Proving the ground-state spin of a seven-site cluster with eight bonds as a site energy varies

The seven sites have one orbital each, and the eight bonds are 1–2–3–4, 1–5, 2–5, 3–5, 3–6 and 3–7. The Hamiltonian is H = −t Σ hᵢⱼ + U Σ nᵢ↑nᵢ↓, where hᵢⱼ = Σσ (c†ᵢσ cⱼσ + h.c.) hops along a bond. Here t = 1 and U = 4, so energies are in units of t.

Let H(λ) be this Hamiltonian with the energy of sites 2 and 5 lowered by λ. E(S) is the finite model's lowest energy with seven electrons and total spin S. Which spin is lowest at each point of 3 ≤ λ ≤ 6?

Lower bounds are rounded down, intervals where the spin is proved are rounded inwards, and those that contain a crossing outwards. Percentages come from the printed intervals.

Values on a grid prove nothing in between, but each E is a minimum of functions linear in λ, and so is concave. It therefore lies above the chord through any two lower bounds, between their points, and below the straight line ⟨H(λ)⟩ of any one trial state, whose slope is that state's occupation of the shifted sites, with a minus sign. The lower bounds below come from verified Cholesky factorizations (the numbers of multiplets are 784 for S = 1/2 and 392 for S = 3/2; 0.6 s in all), and the lines from the lowest state at each point, rounded upwards.

λ | E(1/2) ≥ | line above E(1/2) | E(3/2) ≥ | line above E(3/2) | other spins ≥
3 | −10.0966 | −2.7161 − 2.4601λ | −10.2098 | −2.883 − 2.4422λ | −9.4435
4 | −12.6867 | 1.1981 − 3.4711λ | −12.7165 | −2.4398 − 2.5691λ | −12.0558
4.1 | −13.0347 | 1.2651 − 3.4877λ | −12.9740 | −2.3918 − 2.5809λ | −12.3246
6 | −19.8981 | 2.3836 − 3.7135λ | −19.3586 | 2.7864 − 3.6908λ | −17.6088

The lines above E(1/2) from λ = 4.1 and 6 meet at λ ≈ 4.9535, at a height of −16.0112. The nearest rival chord, under E(3/2), is at −15.8420 there and clears both ends too, so S = 1/2 on that whole interval. Between λ = 4 and 4.1, the chord under E(1/2) minus the line −2.4398 − 2.5691λ above E(3/2) goes from 0.0295 to −0.06159, which gives S = 3/2 from 4 up to 4.0323. Between λ = 4.1 and 4, the chord under E(3/2) minus the line 1.2651 − 3.4877λ above E(1/2) goes from 0.06047 to −0.0308, which gives S = 1/2 from 4.1 down to 4.034. The points were chosen one at a time, each near the middle of a long stretch that was still open. Using every interval's chords and the lines from its two ends, they decide this much:

point added | proved | share of the range left open
3 and 6 | S = 3/2 on (3, 3.13); S = 1/2 on (5.19, 6) | 69%
4 | S = 3/2 on (3, 4.02); S = 1/2 on (4.21, 6) | 6.3%
4.1 | S = 3/2 on (3, 4.0323); S = 1/2 on (4.0338, 6) | 0.050%

The quartet and the doublet cross somewhere in 4.0323 ≤ λ ≤ 4.0338. At λ = 4 their lines' slopes are −2.5691 and −3.4711, so raising λ favours the doublet.